Hydrogen in a spherical cavity with a screening cloud: local-energy bounds

In atomic units, H = −½∇² − 1/r + 0.1875 − (1/1024)r² acts in the 3D continuum region r < 8, with ψ = 0 at r = 8. The terms after the first two are the potential of a uniform cloud of charge −1 that fills the ball. Bound E, the second level with ℓ = 1, from both sides. Levels are counted within that sector.

Bounds, including intermediate ones, are rounded outwards (lower ones down, upper ones up). Gaps and shortfalls come from the printed numbers.

The terms 0.1875 − (1/1024)r² are at least 0.125. Removing the wall at r = 8 lowers every level, to the Coulomb level n = 1 + 2 = 3, so E ≥ −1²/(2·3²) + 0.125 ≥ 0.06944. A share 0.52 of the kinetic energy holds −1/r above its level n = 2, −0.125/0.52. The other 0.48 sees the empty cavity, whose second level exceeds 0.4662, so E ≥ 0.48·0.4662 − 0.125/0.52 + 0.125 ≥ 0.1083. The tangent 1/r ≤ 1/r² + 1/4 turns the empty cavity's Bessel order 3/2 into 1/2. That function's second positive zero exceeds 6.283, so E ≥ 6.283²/128 − 1/4 + 0.125 ≥ 0.1834.

Put r = 8x and write the radial function as r f(x). On 0 < x < 1,
  Hf = [−x f″ − 4f′ − (16 − 24x + 8x³)f]/(128x).
The boundary condition is f(1) = 0. Any such f with one simple node and a bounded local energy e = Hf/f is the second eigenfunction of H − e, with eigenvalue 0, so E lies between the extremes of e. The node is put at x = 1/2. For e to stay finite, f needs f′(0) = −4f(0) (the cusp), f″(1) = −4f′(1) and f″(1/2) = −8f′(1/2).

The simplest choice is f = 9 − 36x + 43x² − 9x³ − 13x⁴ + 6x⁵ = (1 − x)(1 − 2x)(9 − 9x − 2x² + 3x³). Then e = (181 − 152x − 84x² + 72x³ + 8x⁴ − 12x⁵)/(576 − 576x − 128x² + 192x³), which is least at x = 1 and greatest near x = 0.57, so 13/64 ≤ E ≤ 0.334.

Degree 6 allows:
  f = (1 − x)(1 − 2x)(43 − 43x − 16x² + 29x³ − 8x⁴) = 43 − 172x + 199x² − 9x³ − 127x⁴ + 82x⁵ − 16x⁶,
  f′ = −172 + 398x − 27x² − 508x³ + 410x⁴ − 96x⁵,
  f″ = 398 − 54x − 1524x² + 1640x³ − 480x⁴,
  128x·Hf = 1794x − 7150x² + 8132x³ − 88x⁴ − 5088x⁵ + 2296x⁶ + 632x⁷ − 656x⁸ + 128x⁹,
  e = (897 − 884x − 380x² + 584x³ − 32x⁴ − 116x⁵ + 32x⁶)/(2752 − 2752x − 1024x² + 1856x³ − 512x⁴).
Expand both polynomials in x^j(1 − x)^(6 − j):
j | numerator | denominator | ratio
0 | 897 | 2752 | 0.3259
1 | 4498 | 13760 | 0.3269
2 | 8655 | 26496 | 0.3267
3 | 8164 | 25280 | 0.3229
4 | 4055 | 12672 | 0.3200
5 | 1014 | 3200 | 0.3169
6 | 101 | 320 | 0.3156
The denominators are positive, so f has no other zero and e is a weighted mean of the ratios. Rows 6 and 1 prove 0.3156 ≤ E ≤ 0.3269.

The next level in the sector is Δ ≈ 0.426 higher. Polynomials that share a numerical solution's node, near x = 0.5020, are fitted to flatten e about its energy. Checked exactly, they give:
degree | lower | upper | gap/Δ | seconds
7 | 0.32223 | 0.32324 | 0.0024 | 0.01
9 | 0.322672 | 0.322713 | 9.6e-5 | 0.02
11 | 0.322693252 | 0.322693281 | 6.8e-8 | 0.03

At E ≈ 0.3227 the eigenfunction's series begins 1 − 4x + 4.67x² − 0.305x³ − 3.00x⁴ + 2.13x⁵, and f/43 begins 1 − 4x + 4.63x² − 0.209x³ − 2.95x⁴ + 1.91x⁵. The printed f of degree 6 has ⟨r⟩ ≈ 4.313, against 4.306 for the eigenfunction (both uncertified). Its bounds are 0.027 Δ apart, while its mean energy is only 9.6e-6 Δ below E (from unrounded values). With the node held at 1/2, the fit of degree 11 gives only 0.3195 ≤ E ≤ 0.3267, a gap of 0.017 Δ. The comparison bounds fall short of the best upper bound by 0.59 Δ (free atom), 0.50 Δ (shared kinetic energy) and 0.33 Δ (inverse-square tangent).

Local-energy bounds on the same level with ∂ψ/∂r = −σψ at r = 8:
σ | lower | upper
0 | 0.15285 | 0.15286
0.1 | 0.16809 | 0.16810
1 | 0.25373 | 0.25374
∞ (ψ = 0) | 0.32269 | 0.32270